Density-matrix bounds for triplet NaO⁺ as its bond stretches, (6e, 8o)

The bond length is set to r = 2.1, 2.52, 3, 3.7, 4.3, 5 and 6.3 Å. At each point H is the Coulomb Hamiltonian of 6 electrons in the 8 natural orbitals of a ³A₂ CASSCF/cc-pVDZ solution, with 6 inner orbitals (4 a₁, 1 b₁, 1 b₂) kept full. This finite model is defined by its integrals in double precision, and its lower bounds say nothing about the continuum.

Orbitals at 2.52 Å (C2v labels; outer means beyond the valence shells):
1 (a₁): O 2sσ
2 (a₁): O 2pσ
3 (b₁), 4 (b₂): O 2pπ
5 (a₁): outer O pσ
6 (a₁): outer O sσ
7 (b₁), 8 (b₂): outer O pπ

E(r) is H's lowest triplet eigenvalue, in millihartree (mEh) from −236.470 hartree. The correlation energy will mean its depth below Φ, the high-spin determinant of these orbitals with most weight in that state. How do the lower bounds hold up along this path, and what do they prove about its shape?

Energy bounds are rounded outwards (lower ones down, upper ones up). The gaps and percentages that follow come from the printed numbers.

⟨H⟩ is linear in the one- and two-electron density matrices (the moments), so its minimum under conditions that every state obeys is a lower bound, here certified in interval arithmetic. The minimizing moments are called the optimum. With annihilators a, occupations n = a†a and their total N, ⟨B†B⟩ ≥ 0 for any linear combination B of monomials aa (D), a†a† (Q) or a†a (G). For aaa (T1) or a†aa (T2), the three-electron terms cancel in ⟨B†B + BB†⟩ ≥ 0. With S_z = S = 1, the sum rules are ⟨X(N↑ − 4)⟩ = ⟨X(N↓ − 2)⟩ = ⟨XS₊⟩ = 0 for X = 1 or a†a.

Full CI gives the trial state Ψ (³A₂), which is numerically exact, so the gaps below are the lower bounds' own slack.
r | natural occupations | weight of Φ | correlation energy | E ≤
2.1 Å | 1.99 1.98 1.00 1.00 0.02 0.01 0.01 0.01 | 0.98 | 62.0 | −52.786
2.52 Å | 1.99 1.98 0.99 0.99 0.02 0.01 0.01 0.01 | 0.98 | 63.5 | −63.080
3 Å | 1.99 1.98 0.99 0.99 0.02 0.01 0.01 0.01 | 0.98 | 63.6 | −61.516
3.7 Å | 1.99 1.98 1.00 1.00 0.02 0.01 0.01 0.01 | 0.98 | 62.5 | −56.401
4.3 Å | 1.99 1.98 1.00 1.00 0.02 0.01 0.01 0.01 | 0.98 | 61.6 | −53.137
5 Å | 1.99 1.98 1.00 1.00 0.02 0.01 0.01 0.01 | 0.98 | 61.1 | −51.255
6.3 Å | 1.99 1.98 1.00 1.00 0.02 0.01 0.01 0.01 | 0.98 | 60.8 | −50.083

Lower bounds, with each gap as a share of the correlation energy:
r | DQ | DQG | DQG+T1 | DQG+T1+T2
2.1 Å | −304 (405%) | −59.25 (10%) | −54.92 (3.4%) | −52.868 (0.13%)
2.52 Å | −319 (403%) | −69.46 (10%) | −65.21 (3.4%) | −63.167 (0.14%)
3 Å | −318 (403%) | −68.24 (11%) | −63.83 (3.6%) | −61.604 (0.14%)
3.7 Å | −310 (406%) | −64.00 (12%) | −59.15 (4.4%) | −56.488 (0.14%)
4.3 Å | −305 (409%) | −61.61 (14%) | −56.39 (5.3%) | −53.224 (0.14%)
5 Å | −303 (412%) | −60.41 (15%) | −54.97 (6.1%) | −51.345 (0.15%)
6.3 Å | −301 (413%) | −59.77 (16%) | −54.18 (6.7%) | −50.176 (0.15%)
mean seconds | 0.5 | 0.9 | 1.7 | 13

Next is the DQG optimum, uncertified. An eigenvalue is the least value of a condition's mean square over B with coefficients of norm 1 (– if above −10⁻⁵). At 3 Å, 3.7 Å, 4.3 Å, 5 Å and 6.3 Å another triplet is so close that the optimum may resemble a mixture of states.
r | DQG gap | largest difference from Ψ's occupations | T1 eigenvalue | T2 eigenvalue | gap closed by T1
2.1 Å | 6.464 | 0.17 | −0.0036 | −0.0046 | 67%
2.52 Å | 6.38 | 0.14 | −0.0036 | −0.0046 | 67%
3 Å | 6.724 | 0.18 | −0.0037 | −0.0047 | 66%
3.7 Å | 7.599 | 0.30 | −0.0038 | −0.0049 | 64%
4.3 Å | 8.473 | 0.39 | −0.0039 | −0.0049 | 62%
5 Å | 9.155 | 0.47 | −0.0040 | −0.0049 | 59%
6.3 Å | 9.687 | 0.53 | −0.0039 | −0.0049 | 58%

At 2.52 Å, Ψ has the leading weights |22110000⟩ 0.978, |20112000⟩ 0.0038, |21011010⟩ 0.0028 (digits are occupations of that point's natural orbitals, in order). The DQG optimum violates T1, for example on orbitals 1 [O 2sσ], 3, 4 [O 2pπ], 6 [outer O sσ] and 7, 8 [outer O pπ]. Take B₁ = a₇↑a₆↑a₃↓, B₂ = a₈↑a₆↑a₄↓ and B₃ = a₆↑a₁↓a₁↑ (braces are anticommutators).
rounded mean of | Ψ | DQG
{B₁†, B₁} = n₃↓n₆↑n₇↑ + (1−n₃↓)(1−n₆↑)(1−n₇↑) = 1 − n₃↓ − n₆↑ − n₇↑ + n₃↓n₆↑ + n₃↓n₇↑ + n₆↑n₇↑ | 0.9895 | 0.9184
{B₂†, B₂} = n₄↓n₆↑n₈↑ + (1−n₄↓)(1−n₆↑)(1−n₈↑) | 0.9895 | 0.9184
{B₃†, B₃} = n₁↑n₁↓n₆↑ + (1−n₁↑)(1−n₁↓)(1−n₆↑) | 0.0012 | 0.0011
{B₁†, B₂} = [n₆↑ + (1−n₆↑)]a†₃↓a†₇↑a₈↑a₄↓ = a†₃↓a†₇↑a₈↑a₄↓ | −0.0004 | −0.0007
{B₁†, B₃} = −[n₆↑ + (1−n₆↑)]a†₃↓a†₇↑a₁↓a₁↑ = −a†₃↓a†₇↑a₁↓a₁↑ | −0.0182 | −0.0308
{B₂†, B₃} = −[n₆↑ + (1−n₆↑)]a†₄↓a†₈↑a₁↓a₁↑ = −a†₄↓a†₈↑a₁↓a₁↑ | 0.0182 | 0.0308
For B = B₁ − B₂ + 21B₃, the last column gives ⟨B†B + BB†⟩ = 0.9184 + 0.9184 + 441×0.0011 + 2×0.0007 − 42×0.0308 − 42×0.0308 = −0.2639, against 0.9802 in Ψ. Alone, this 3×3 block gives E ≥ −69.43, closing 0.5% of the gap.

That optimum also violates T2, for example on orbitals 1 [O 2sσ], 2 [O 2pσ] and 5 [outer O pσ]. Take B₁ = a†₂↓a₂↑a₁↑ and B₂ = a†₁↓a₅↑a₂↑.
rounded mean of | Ψ | DQG
{B₁†, B₁} = n₁↑n₂↑(1−n₂↓) + (1−n₁↑)(1−n₂↑)n₂↓ = n₂↓ + n₁↑n₂↑ − n₁↑n₂↓ − n₂↑n₂↓ | 0.0053 | 0.1445
{B₂†, B₂} = (1−n₁↓)n₂↑n₅↑ + n₁↓(1−n₂↑)(1−n₅↑) | 0.0005 | 0.0003
{B₁†, B₂} = −[n₂↑ + (1−n₂↑)]a†₁↑a†₁↓a₅↑a₂↓ = −a†₁↑a†₁↓a₅↑a₂↓ | 0.0002 | 0.0116
In the last column the cross term's size exceeds the Cauchy–Schwarz limit √(0.1445×0.0003) = 0.0066. For B = B₁ − 9B₂, ⟨B†B + BB†⟩ = 0.1445 + 81×0.0003 − 18×0.0116 = −0.0400, against 0.0422 in Ψ. Alone, this 2×2 block gains next to nothing.

At 6.3 Å, where the DQG gap is largest in mEh, Ψ has the leading weights |22110000⟩ 0.980, |20112000⟩ 0.0031, |11111100⟩ 0.0027. The DQG optimum violates T2, for example on orbitals 1 [O 2sσ], 2 [O 2pσ] and 5 [outer O pσ]. Take B₁ = a†₂↓a₂↑a₁↑ and B₂ = a†₁↓a₅↑a₂↑.
rounded mean of | Ψ | DQG
{B₁†, B₁} = n₁↑n₂↑(1−n₂↓) + (1−n₁↑)(1−n₂↑)n₂↓ = n₂↓ + n₁↑n₂↑ − n₁↑n₂↓ − n₂↑n₂↓ | 0.0046 | 0.5352
{B₂†, B₂} = (1−n₁↓)n₂↑n₅↑ + n₁↓(1−n₂↑)(1−n₅↑) | 0.0005 | 0.0002
{B₁†, B₂} = −[n₂↑ + (1−n₂↑)]a†₁↑a†₁↓a₅↑a₂↓ = −a†₁↑a†₁↓a₅↑a₂↓ | −0.0002 | −0.0293
In the last column the cross term's size exceeds the Cauchy–Schwarz limit √(0.5352×0.0002) = 0.0103. For B = B₁ + 12B₂, ⟨B†B + BB†⟩ = 0.5352 + 144×0.0002 − 24×0.0293 = −0.1392, against 0.0718 in Ψ. Alone, this 2×2 block gives E ≥ −59.69, closing 0.8% of the gap.

That optimum also violates T1, for example on orbitals 1 [O 2sσ], 2 [O 2pσ] and 6 [outer O sσ]. Take B₁ = a₂↓a₂↑a₁↓ and B₂ = a₆↓a₆↑a₁↓.
rounded mean of | Ψ | DQG
{B₁†, B₁} = n₁↓n₂↑n₂↓ + (1−n₁↓)(1−n₂↑)(1−n₂↓) = 1 − n₁↓ − n₂↑ − n₂↓ + n₁↓n₂↑ + n₁↓n₂↓ + n₂↑n₂↓ | 0.9824 | 0.4563
{B₂†, B₂} = n₁↓n₆↑n₆↓ + (1−n₁↓)(1−n₆↑)(1−n₆↓) | 0.0012 | 0.0001
{B₁†, B₂} = [n₁↓ + (1−n₁↓)]a†₂↑a†₂↓a₆↓a₆↑ = a†₂↑a†₂↓a₆↓a₆↑ | −0.0146 | −0.0179
In the last column the cross term's size exceeds the Cauchy–Schwarz limit √(0.4563×0.0001) = 0.0068. For B = B₁ + 17B₂, ⟨B†B + BB†⟩ = 0.4563 + 289×0.0001 − 34×0.0179 = −0.1234, against 0.8328 in Ψ. Alone, this 2×2 block gives E ≥ −59.74, closing 0.3% of the gap.

One point's lower bound and another's upper bound enclose E(6.3 Å) − E(2.52 Å), which the trial energies put at 12.997.
conditions | at least | at most | width over that
DQG | −59.77 − (−63.080) = 3.31 | −50.083 − (−69.46) = 19.377 | 124%
DQG+T1 | −54.18 − (−63.080) = 8.9 | −50.083 − (−65.21) = 15.127 | 48%
DQG+T1+T2 | −50.176 − (−63.080) = 12.904 | −50.083 − (−63.167) = 13.084 | 1.4%
DQG+T1+T2 proves that 2.52 Å is the lowest of these points in this orbital space, whereas DQG+T1 cannot rule out 3 Å.